Quantum Max Cut on a graph with 5 vertices and 6 edges, with weights

On 5 qubits, hᵢⱼ = (1 − SWAPᵢⱼ)/2 projects on a singlet. Bound the top eigenvalue λ of Σ w hᵢⱼ over the 6 edges:
w = 3 on 2–3, 2–5, 3–4, 4–5
w = 2 on 1–2, 2–4

Bounds are rounded outwards (lower ones down, upper ones up). Percentages come from the printed bounds, and the share of λ that the matching achieves is rounded down.

Any state's score bounds λ from below. A maximum cut, {1,3,5} | {2,4}, misses 2–4, and scores 14/2 as a product state. Singlets on the matching 2–5, 3–4 leave 1/4 on the other edges, and score 6 + 10/4 = 8.5.

From above, a star of d edges has Σh ≤ (d+1)/2, so the positive parts of 2⟨h⟩ − 1 form a fractional matching. Its dual, yᵢ + yⱼ ≥ w with y = 3 on {2,4} (0 elsewhere), gives λ ≤ (16 + 6)/2 = 11.

Squares of Hermitian operators are nonnegative, and expand by h² = h and {hᵢⱼ, hᵢₖ} = (hᵢⱼ + hᵢₖ − hⱼₖ)/2. Images are under (3 5).
  (2 − (h₁₂ + h₂₃ + h₂₅))² = 4 − 2(h₁₂ + h₂₃ + h₂₅) − 0.5(h₁₃ + h₁₅ + h₃₅), weight 29
  (9 − 4h₁₂ − 5(h₂₃ + h₂₅))² = 81 − 36h₁₂ − 42.5(h₂₃ + h₂₅) − 10(h₁₃ + h₁₅) − 12.5h₃₅, weight 4
  (3 − h₂₄ − 2(h₃₄ + h₄₅))² = 9 − 3h₂₄ − 5(h₃₄ + h₄₅) − (h₂₃ + h₂₅) − 2h₃₅, weight 57
  (3 − 2(h₂₃ + h₂₄ + h₃₄))² = 9 − 6(h₂₃ + h₂₄ + h₃₄), weight 3, 2 images
The weighted sum is ≥ 0, with constant 29×4 + 4×81 + 57×9 + 2×3×9 = 1007. Dropping non-edges, each coefficient of −h should reach 101w:
  1–2: 29×2 + 4×36 = 202
  2–3, 2–5: 29×2 + 4×42.5 + 57×1 + 3×6 = 303
  2–4: 57×3 + 2×3×6 = 207
  3–4, 4–5: 57×5 + 3×6 = 303
So λ ≤ 1007/101 < 9.9703.

Diagonalization certifies 9.79128 ≤ λ ≤ 9.79129. Measured from the lower end, the stars are 12% off and these squares 1.8%. At level k of a hierarchy, a semidefinite program finds the best sum of squares of degree-k polynomials in Paulis or swaps:
  Pauli level 1 (7 moments): λ ≤ 13.0001, 33% off
  swap level 1 (16 moments): λ ≤ 9.79129, <0.001% off
  Pauli level 2 (16 moments): λ ≤ 9.79129, <0.001% off
  swap level 2 (16 moments): λ ≤ 9.79129, <0.001% off

Total spin 5/2 scores 0. For each lower total spin S, the top eigenvalue, and its bound from swap level 1 with ⟨hS²⟩ = S(S+1)⟨h⟩ imposed:
  S = 3/2, irrep [4,1], dimension 5 − 1 = 4: x/2 ≈ 6.521, where x³ − 26x² + 192x − 300 = 0; bound 6.522
  S = 1/2, irrep [3,2], dimension 10 − 5 = 5: x/2 ≈ 9.791, where x² − 30x + 204 = 0; bound 9.792
Only S = 1/2 has a bound reaching λ.

By the printed squares alone, the matching achieves 8.5/9.9703 ≥ 85.2% of λ.